TM gap above band 2 of a hexagonal photonic crystal of round rods, with plane group p6mm

Light in the plane of an infinite crystal obeys −∇²E = (2πν)² εE, for the field perpendicular to the plane, where ν is 1 over the vacuum wavelength. The cell is spanned by two unit vectors 120° apart. With centres in fractional coordinates, ε = 9 in discs of radius 0.13 centred at (1/3, 2/3) and (2/3, 1/3); and ε = 1 elsewhere. Bound max ν₂(k) and min ν₃(k) over the Brillouin zone.

Bounds, including that on |k|, are rounded outwards (lower ones down, upper ones up). So are the percentages that bound gap/midgap, which come from the printed bounds on ν.

Wave vectors are listed in the reciprocal basis, so exp(2πi G·r) is periodic for integers G = (h, j), and |G|² = (4/3)[h² + hj + j²]. The discs fill f = 2×π×0.13²/(√3/2) ≈ 0.1226 of the cell. So ε has mean 1.981 and Fourier coefficients 8 × f F S, where F = 2J₁(x)/x at x = 2π|G| × radius, and S is the mean of exp(−2πi G·r) over the centres. These are the first few, with each entry calculated from unrounded values:

G | G² | x | F | S | coefficient
(1, 0) | 4/3 | 0.94 | 0.893 | −0.5 | −0.438
(1, 1) | 4 | 1.63 | 0.702 | 1 | 0.688
(2, 0) | 16/3 | 1.89 | 0.616 | −0.5 | −0.302
(2, 1) | 28/3 | 2.50 | 0.399 | −0.5 | −0.196
(3, 0) | 12 | 2.83 | 0.283 | 1 | 0.277
(2, 2) | 16 | 3.27 | 0.143 | 1 | 0.141
(3, 1) | 52/3 | 3.40 | 0.105 | −0.5 | −0.052

Write [g] for a function's matrix in the kept plane waves. Ritz's method, with [ε], gives upper bounds. By Cauchy–Schwarz, multiplication by a positive g is at least the operator that is [1/g]⁻¹ on those waves and 0 on the rest. Apply that to g = c − ε, with a constant c > 9. The omitted waves then decouple and see ε = c. So replacing [ε] by c − [1/g]⁻¹ gives lower bounds, so long as each omitted wave has |k + G|² ≥ cν².

For example, at k = (1/2, 0) keep the two waves with |k + G|² = 1/3, the next having 1. The better standing wave puts 0.1226 + 0.0547 of its square in the discs, so ν₁² ≤ (1/3)/(0.1773×9 + 0.8227×1), or ν₁ ≤ 0.372. For ν = 0.28, c ≈ 12.76, and the replacement's larger eigenvalue is c − 1/(0.1773×0.26596 + 0.8227×0.085034) ≈ 4.221, at most |k|²/ν² ≈ 4.252. So ν₁ ≥ 0.28 there.

Symmetry and time reversal leave 1/12 of the zone, a triangle with corners Γ = (0, 0), M = (1/2, 0) and K = (1/3, 1/3). There |k| ≤ 0.667, so c = (least omitted |G| − 0.667)²/0.86², rounded down, serves up to ν = 0.86. Where a coarse search puts the edges:

waves | next G² | c | ν₂ at Γ | ν₃ at K | time
13 | 16/3 | 3.64 | ≤ 0.543, no lower bound | ≤ 0.630, no lower bound | 3 ms
43 | 52/3 | 16.5 | [0.494, 0.512] | [0.604, 0.623] | 7 ms
121 | 48 | 53 | [0.5078, 0.5104] | [0.6184, 0.6204] | 22 ms
349 | 388/3 | 154 | [0.50970, 0.51018] | [0.61977, 0.62014] | 0.3 s

With 349 waves, the symmetry points and corners have:

k | vacuum ν² | ν₂ | ν₃
Γ | 0, 4/3 (×6) | [0.509, 0.511] | [0.810, 0.811]
M | 1/3 (×2), 1 (×2) | [0.405, 0.406] | [0.674, 0.676]
K | 4/9 (×3) | [0.393, 0.394] | [0.619, 0.621]

The quadratic form is convex in k. So on a triangle, the top Ritz value in the centre's two lowest states is greatest at a corner, and bounds ν₂ from above. Five triangles give ν₂ ≤ 0.5153:

corners | its ν there
Γ, (1/8, 0), (1/12, 1/12) | 0.5153, 0.5049, 0.5037
(1/12, 1/12), (1/4, 0), (1/6, 1/6) | 0.5057, 0.4872, 0.4788
(1/8, 0), (1/4, 0), (1/12, 1/12) | 0.5048, 0.4875, 0.5039
(1/6, 1/6), M, K | 0.4948, 0.4228, 0.4256
(1/4, 0), M, (1/6, 1/6) | 0.4884, 0.4204, 0.4885

For ν₃, take the lower-bound form, replace it by its tangent in k at the centre, and add a large penalty, of rank two, on its own two lowest states there. The least eigenvalue is then at most ν₃², and concave in k, so it's least at a corner. Five triangles give ν₃ ≥ 0.5924:

corners | its ν there
Γ, M, (1/6, 1/6) | 0.7702, 0.5924, 0.7021
(1/6, 1/6), (1/3, 1/12), (1/4, 1/4) | 0.7033, 0.6746, 0.6402
(1/4, 1/4), (1/3, 1/12), K | 0.6442, 0.6664, 0.5939
(1/3, 1/12), (5/12, 1/6), K | 0.6652, 0.6420, 0.5925
(1/3, 1/12), M, (5/12, 1/6) | 0.6737, 0.6687, 0.6384

Now bisect the worst cell repeatedly, each half keeping its parent's bound if that is better.

triangles | max ν₂ ≤ | min ν₃ ≥ | gap/midgap ≥ | time
1 + 1 | 0.5868 | 0.5358 | not proved | 75 ms
5 + 5 | 0.5153 | 0.5924 | 13.9% | 0.5 s
20 + 20 | 0.5102 | 0.6195 | 19.3% | 2.0 s
20 + 80 | 0.5102 | 0.6197 | 19.3% | 7.1 s

So 0.5102 < ν < 0.6197 has no TM mode. Conversely ν₂ ≥ 0.5097 at Γ and ν₃ ≤ 0.62014 at K, which encloses both edges and limits the ratio to 19.6%. Before rounding, the cutoff's uncertainty in those two levels makes up nearly all of the enclosures' combined width. Those two Ritz states hold 93% and 21% of their electric energy where ε = 9.

TE modes fill this gap: band 1 runs from 0 at Γ to above 0.559 at K and band 2 runs from below 0.542 at M to above 0.855 at Γ.

With 151 waves and other sizes:

radius | max ν₂ | min ν₃
0.115 | [0.539, 0.545] | [0.637, 0.639]
0.125 | [0.517, 0.521] | [0.624, 0.628]
0.135 | [0.498, 0.501] | [0.610, 0.613]
0.145 | [0.481, 0.484] | [0.593, 0.596]

Raising ε anywhere lowers every frequency, so 0.545 < ν < 0.593 stays free of TM modes even if each radius errs independently by up to 0.015.